Moment hierarchy for the spin-1/2 Heisenberg model on the doubled face-centred cubic lattice, J = (1, 1)

Spins 1/2 sit on the infinite doubled face-centred cubic lattice (two copies, or layers, joined site by site). Its 3D cell has two sites (A1, A2), and A1(1,0,0) is A1 shifted by (1,0,0) cells. Each cell's 13 bonds form two symmetry classes:
class 1, J₁ = 1: A1–A1(1,0,0), A1–A1(0,1,0), A1–A1(0,0,1), A1–A1(1,−1,0), A1–A1(1,0,1), A1–A1(0,1,1), A2–A2(1,0,0), A2–A2(0,1,0), A2–A2(0,0,1), A2–A2(1,−1,0), A2–A2(1,0,1), A2–A2(0,1,1) (in a layer, making separate nets)
class 2, J₂ = 1: A1–A2 (rungs, making dimers)
H = Σ J Sᵢ·Sⱼ counts each bond once, with ħ = 1. Bound the ground-state energy per site, e.

Bounds and proved ranges are rounded outwards (lower ends down, upper ends up), and a tiny safety margin can shift even round values. Gaps and percentages come from the printed numbers.

Let c₁, c₂ be the means of ⟨S·S⟩ over each class. Then e = 6c₁ + 0.5 c₂. Squares give a first bound. Their four-spin terms cancel by S×S = iS, and an unbonded pair is given its extreme S·S.
Let S be A1's spin, and L₁ the sum over A1(1,0,0), A1(−1,0,0), A1(0,1,0), A1(0,−1,0), A1(0,0,1), A1(0,0,−1), A1(1,−1,0), A1(−1,1,0), A1(1,0,1), A1(−1,0,−1), A1(0,1,1), A1(0,−1,−1) and L₂ the spin of A2. For U = −5.4 S − 0.5 L₁ − 0.4 L₂ + iS×(0.9 L₁ + L₂) and V = 2.7 + S·(0.9 L₁ + L₂),
  0 ≤ U†·U + V² = 29.16 + 18.27 S·L₁ + 18.72 S·L₂ + 0.8575 L₁² + 1.75 L₁·L₂ + 0.91 L₂².
On average S·L₁ = 12c₁, S·L₂ = c₂, L₁² ≤ 30 + 48c₁, L₁·L₂ ≤ 3 and L₂² = 0.75, so 260.4 c₁ + 18.72 c₂ ≥ −60.8175.
Multiplying by 0.02304 gives e ≥ −1.40124 + R, with the remainder R = 0.00039 c₁ + 0.0687 c₂ (rounded away from zero). Since c₁ ≥ −3/4 and c₂ ≥ −3/4, R ≥ −0.05182. So e ≥ −1.4531.

Any state bounds e from above. These repeat a unit along the given cell vectors, perhaps with commuting or disjoint gates on top, so that interval arithmetic can evaluate them on the infinite lattice.
optimized unit | repeated by | e ≤
four unentangled spins | (1,0,0) (1,−1,1) (0,1,1) | −0.625 + 10⁻⁶
four spins with 26 commuting gates exp(−iθSᶻSᶻ), one a bond, in local axes | (1,0,0) (1,−1,1) (0,1,1) | −0.8017
one 16-site cluster | (2,0,2) (1,−1,−1) (0,2,0) | −0.7425
one 16-site cluster joined by four 4-site gates | (2,0,0) (1,0,2) (1,−2,0) | −0.7779

The matrix ⟨P†Q⟩ over any list of operators is positive semidefinite in every state. A ground state averaged over symmetries keeps its energy, so entries can be equated under translations and 96 point operations, and many vanish or coincide by spin symmetries and time reversal. Optimizing over the remaining entries, or moments, is a semidefinite program, whose dual certificate is verified in interval arithmetic. The list is centred on A1, with 1 included, and reach is the sum of an operator's sites' distances from the centre, in bonds. For example, with A1, A1(1,0,0), A2 as sites 0 to 2, the matrix's real part, summed over components, includes
P \ Q | S₀ | S₁ | S₂ | iS₀×S₁ | iS₀×S₂
S₀ | 3/4 | c₁ | c₂ | −c₁ | −c₂
S₁ | c₁ | 3/4 | ⟨S₁·S₂⟩ | c₁ | 0
S₂ | c₂ | ⟨S₁·S₂⟩ | 3/4 | 0 | c₂
iS₀×S₁ | −c₁ | c₁ | 0 | 3/8 − (1/2)c₁ | (1/2)⟨S₁·S₂⟩
iS₀×S₂ | −c₂ | 0 | c₂ | (1/2)⟨S₁·S₂⟩ | 3/8 − (1/2)c₂

rung | operators added (how many) | moments | e ≥ | relative gap to −0.8017 | uncertified c₁, c₂ | seconds
1 | Sᵢ to reach 1 (14) | 6 | −1.8751 | 134% | −0.25, −0.75 | <0.1
2 | Sᵢ to reach 2 (68) | 24 | −1.8751 | 134% | −0.25, −0.75 | <0.1
3 | Sᵢ·Sⱼ on bonds to reach 3 (145) | 121 | −1.3526 | 69% | −0.18, −0.54 | 0.2
4 | Sᵢ×Sⱼ on bonds to reach 2 (37) | 142 | −1.0092 | 26% | −0.14, −0.37 | 0.3
5 | rank-2 SᵢSⱼ on bonds to reach 3 (145) | 301 | −1.0092 | 26% | −0.14, −0.37 | 0.6
6 | products of spins two steps apart to reach 2 (324) | 896 | −0.9737 | 21% | −0.13, −0.38 | 3
7 | Sᵢ to reach 3 (202); Sᵢ·Sⱼ on bonds to reach 4 (265); Sᵢ×Sⱼ on bonds to reach 3 (145); rank-2 SᵢSⱼ on bonds to reach 4 (265) | 1595 | −0.9217 | 15% | −0.12, −0.35 | 22
Rank 2 is the symmetric traceless part of the tensor product, and pairs two steps apart get all three products. Three-spin products live on connected triples, as Sᵢ(Sⱼ·Sₖ) and Sᵢ·(Sⱼ×Sₖ).

Starting from rung 6's −0.9737, each group of operators is either dropped or extended by one shell, and the extensions' gains were used to choose rung 7:
operators | e ≥ if dropped | next reach (how many) | moments | e ≥ if extended
Sᵢ | −0.9740 | 3 (202) | 932 | −0.9412
Sᵢ·Sⱼ on bonds | −0.9737 | 4 (265) | 1125 | −0.9737
Sᵢ×Sⱼ on bonds | −0.9738 | 3 (145) | 896 | −0.9481
rank-2 SᵢSⱼ on bonds | −0.9737 | 4 (265) | 1559 | −0.9737
products of spins two steps apart | −1.0092 | not run | – | –
three-spin products | absent | 2 (312) | 896 | −0.9737
Dropping products of spins two steps apart costs most, 0.0355 or 21% of that rung's gap. Of the extensions that were run, that of Sᵢ gains most, 0.0325 or 19% of that rung's gap. Adding Sᵢ·Sⱼ on bonds gained 0.5225 at first, but none of that is lost by dropping them now.

Rung 7 raises the −1.4531 worked out above to −0.9217, with a separate certificate that isn't printed. So −0.9217 ≤ e ≤ −0.8017, which is 0.1767 to 0.2967 below the unentangled state's −0.625. Minimizing and maximizing a mean under rung 6 and e ≤ −0.8017 bounds it too.
symmetry-averaged mean | rung 7, uncertified | best trial state | proved range
c₁ | −0.124 | −0.108 | −0.142 to −0.079
c₂ | −0.355 | −0.306 | −0.650 to 0.087
S·S on A1–A1(1,1,1) (2 steps) | 0.122 | not run | ≥ −0.087
S·S on A1–A2(1,0,0) (2 steps) | 0.082 | not run | −0.044 to 0.115
S·S on A1–A2(1,1,1) (3 steps) | −0.124 | not run | ≥ −0.401
S·S on A1–A2(1,1,0) (3 steps) | −0.033 | not run | −0.205 to 0.193

At other values of the spin S, rung 6 and a state with commuting gates, its repeating unit and angles chosen afresh for each row, give these bounds, beside the rung's uncertified means, all divided by S²:
S | e/S² ≥ | e/S² ≤ | relative gap | c₁ | c₂ | S·S on A1–A1(1,1,1)
1 | −3.2322 | −2.8455 | 14% | −0.43 | −1.26 | 0.49
3/2 | −2.9972 | −2.7283 | 9.9% | −0.40 | −1.18 | 0.49
2 | −2.8767 | −2.6704 | 7.7% | −0.38 | −1.13 | 0.48
5/2 | −2.8033 | −2.6359 | 6.4% | −0.37 | −1.11 | 0.47
3 | −2.7538 | −2.6130 | 5.4% | −0.37 | −1.09 | 0.47